Temple's bound for Li₂H₆¹¹⁺ as a piece of the simple cubic lattice

Nuclei 1–8, of charges 1, 1, 3, 1, 3, 1, 1, 1, are fixed at (0,0,1), (1,0,1), (1,1,0), (1,1,1), (2,1,0), (2,1,1), (2,2,1) and (3,2,1), in units of 0.5. An electron in ℝ³, at distances r₁, …, r₈ from them, has H = −½Δ − 1/r₁ − 1/r₂ − 3/r₃ − 1/r₄ − 3/r₅ − 1/r₆ − 1/r₇ − 1/r₈ in atomic units. We enclose its ground energy E from a trial function's mean ⟨H⟩ and variance σ².

Bounds are rounded outwards (lower ones down, upper ones up), and gaps come from the printed numbers. Each basis's ⟨H⟩ and Eckart's numerator are rounded up, and ρ and Eckart's denominator down.

The point group C₂ makes the sites within {1,8}, {2,7}, {3,5} and {4,6} equivalent. The distances, which the sums use unrounded, are
site | to 1 | to 2 | to 3 | to 4 | to 5 | to 6 | to 7 | to 8 | others' charge/distance, summed | ⟨H⟩ in its 1s orbital
1 | 0 | 0.5 | 0.866 | 0.707 | 1.22 | 1.12 | 1.41 | 1.80 | 11.5 | −8.33
2 | 0.5 | 0 | 0.707 | 0.5 | 0.866 | 0.707 | 1.12 | 1.41 | 14.7 | −9.22
3 | 0.866 | 0.707 | 0 | 0.5 | 0.5 | 0.707 | 0.866 | 1.22 | 14.0 | −17.3
4 | 0.707 | 0.5 | 0.5 | 0 | 0.707 | 0.5 | 0.707 | 1.12 | 18.0 | −9.81

The ground state has no node, so the group leaves it unchanged, and all trial functions below are invariant too. If ρ is at most the next level of that symmetry, then ⟨(H−E)(H−ρ)⟩ ≥ 0, so E ≥ ⟨H⟩ − σ²/(ρ − ⟨H⟩) once ⟨H⟩ < ρ. Birman–Schwinger with N Sturmian shells on each of the 8 sites and a bounded tail certifies these floors under the first three such levels:
N | lowest | second | third | time
2 | −21.9 | −14.6 | −11.8 | 30 ms
4 | −20.0 | −12.7 | −9.34 | 50 ms
6 | −19.8 | −12.5 | −9.17 | 0.2 s
8 | −19.7 | −12.5 | −9.14 | 1.3 s
9 | −19.69 | −12.46 | −9.135 | 3.1 s
So take ρ = −12.5.

As a first trial function u, add up
e^(−12rᵢ²) for i = 2,7;
e^(−1.5rᵢ²) + 10e^(−12rᵢ²) for i = 3,5;
e^(−1.5rᵢ²) + 3e^(−12rᵢ²) for i = 4,6.
With T = −½Δ and V = T − H, normalized u has ⟨T⟩ = 5.66, ⟨V⟩ = 24.40, ‖Tu‖² = 108.6, 2⟨Tu,Vu⟩ = 409.0 and ⟨V²⟩ = 704.0. So ⟨H⟩ is in [−18.74, −18.73] and σ² = ‖Hu‖² − ⟨H⟩² ≈ 108.6 − 409.0 + 704.0 − 351.1, from unrounded integrals, is at most 52.5, which gives E ≥ −18.74 − 52.5/6.23 ≥ −27.2.

Now give each site Gaussians with exponents 0.3×2.5ʲ, j = 0–31 for s, 1–10 for p, 1–6 for d and 2–4 for f, and keep their combinations of that symmetry; the interval integrals take 44 s. Temple uses the Ritz vector, and Lehmann's bound is Temple's maximized over the basis, which grows in j or in angular momentum, whichever gives the smaller σ². The split is the percentage of σ² within 0.03 of a site, from 0.03 to 0.3, and beyond 0.3 (uncertified).
basis | size | ⟨H⟩ | σ² ≤ | split | Temple | Lehmann | its gap/(−E)
s, j≤3 | 16 | −19.02 | 43.9 | 33/53/14 | −25.8 | −22.7 | 19%
s, j≤6 | 28 | −19.45 | 26.1 | 70/22/8 | −23.3 | −21.6 | 11%
s, j≤10 | 44 | −19.46 | 8.68 | 47/32/21 | −20.8 | −20.5 | 5.3%
sp, j≤10 | 164 | −19.654 | 4.26 | 94/4/2 | −20.25 | −19.96 | 1.6%
sp, j≤15 | 184 | −19.6545 | 0.616 | 70/17/13 | −19.741 | −19.730 | 0.38%
sp, j≤20 | 204 | −19.6545 | 0.231 | 20/47/33 | −19.687 | −19.684 | 0.15%
spd, j≤20 | 324 | −19.65772 | 0.0475 | 91/6/3 | −19.6644 | −19.6641 | 0.032%
spd, j≤25 | 344 | −19.65772 | 0.00890 | 51/34/15 | −19.6590 | −19.6589 | 0.0060%
spd, j≤31 | 368 | −19.657722 | 0.00479 | 10/63/27 | −19.65840 | −19.65831 | 0.0030%
spdf, j≤31 | 452 | −19.657742 | 0.00215 | 18/66/16 | −19.65805 | −19.65802 | 0.0014%
In the last row Temple's bound is 0.00215/7.16 ≈ 0.00030 under ⟨H⟩, and beats the Sturmian floor −19.69.

Raising the top exponent from 2861 to 279397 divides σ² by 6.9 and lifts Temple's bound by 0.51, while the unrounded ⟨H⟩ moves by 5×10⁻⁵. A missing cusp costs variance in proportion to (charge × ψ)² at the site. The best ψ has |ψ| = 0.12 at {1,8}, |ψ| = 0.40 at {2,7}, |ψ| = 2.6 at {3,5} and |ψ| = 0.93 at {4,6}, which, counting every site, predicts shares of <1%, <1%, 98% and 1%; within 0.03 of the sites, the row sp, j≤10 has <1%, <1%, 98% and 1%. In the row s, j≤3, Lehmann's vector cuts Temple's error, measured from −19.657742, 2.0-fold although only 53% of it is the wanted state; 43% is the last row's second Ritz state, at −12.4.

Leaving out some of the 452 functions moves the two unrounded bounds as follows:
left out | ⟨H⟩ rises by | Lehmann falls by
j>10 | 5.4×10⁻⁵ | 0.24
exponents up to 0.75 | 5.9×10⁻⁷ | 3.5×10⁻⁶
p | 0.0025 | 0.044
d | 0.0017 | 0.013
f | 2.0×10⁻⁵ | 0.00029
those on {1,8} | 9.8×10⁻⁵ | 0.0017
those on {2,7} | 0.00075 | 0.0089
those on {3,5} | 0.25 | 0.49
those on {4,6} | 0.0046 | 0.029

With ρ = −14.6 from N = 2, Temple's last gap would be 0.00043 in place of 0.00030. Ignoring symmetry, ρ couldn't exceed the first excited level, about −13.40 (uncertified), which would widen the gap at least 1.1-fold. Lehmann's method with two levels under ρ = −9.14 gives E ≥ −19.65793. Its floor for the second level of this symmetry, with the second Ritz value, puts that level in [−12.43731, −12.43693], which is [7.22043, 7.22100] above E. By Eckart's inequality, at most (⟨H⟩ − E)/(ρ − E) ≤ 0.00019/7.15 ≤ 2.7×10⁻⁵ of the last Ritz vector's squared norm lies outside the true state. Altogether −19.65793 ≤ E ≤ −19.657742.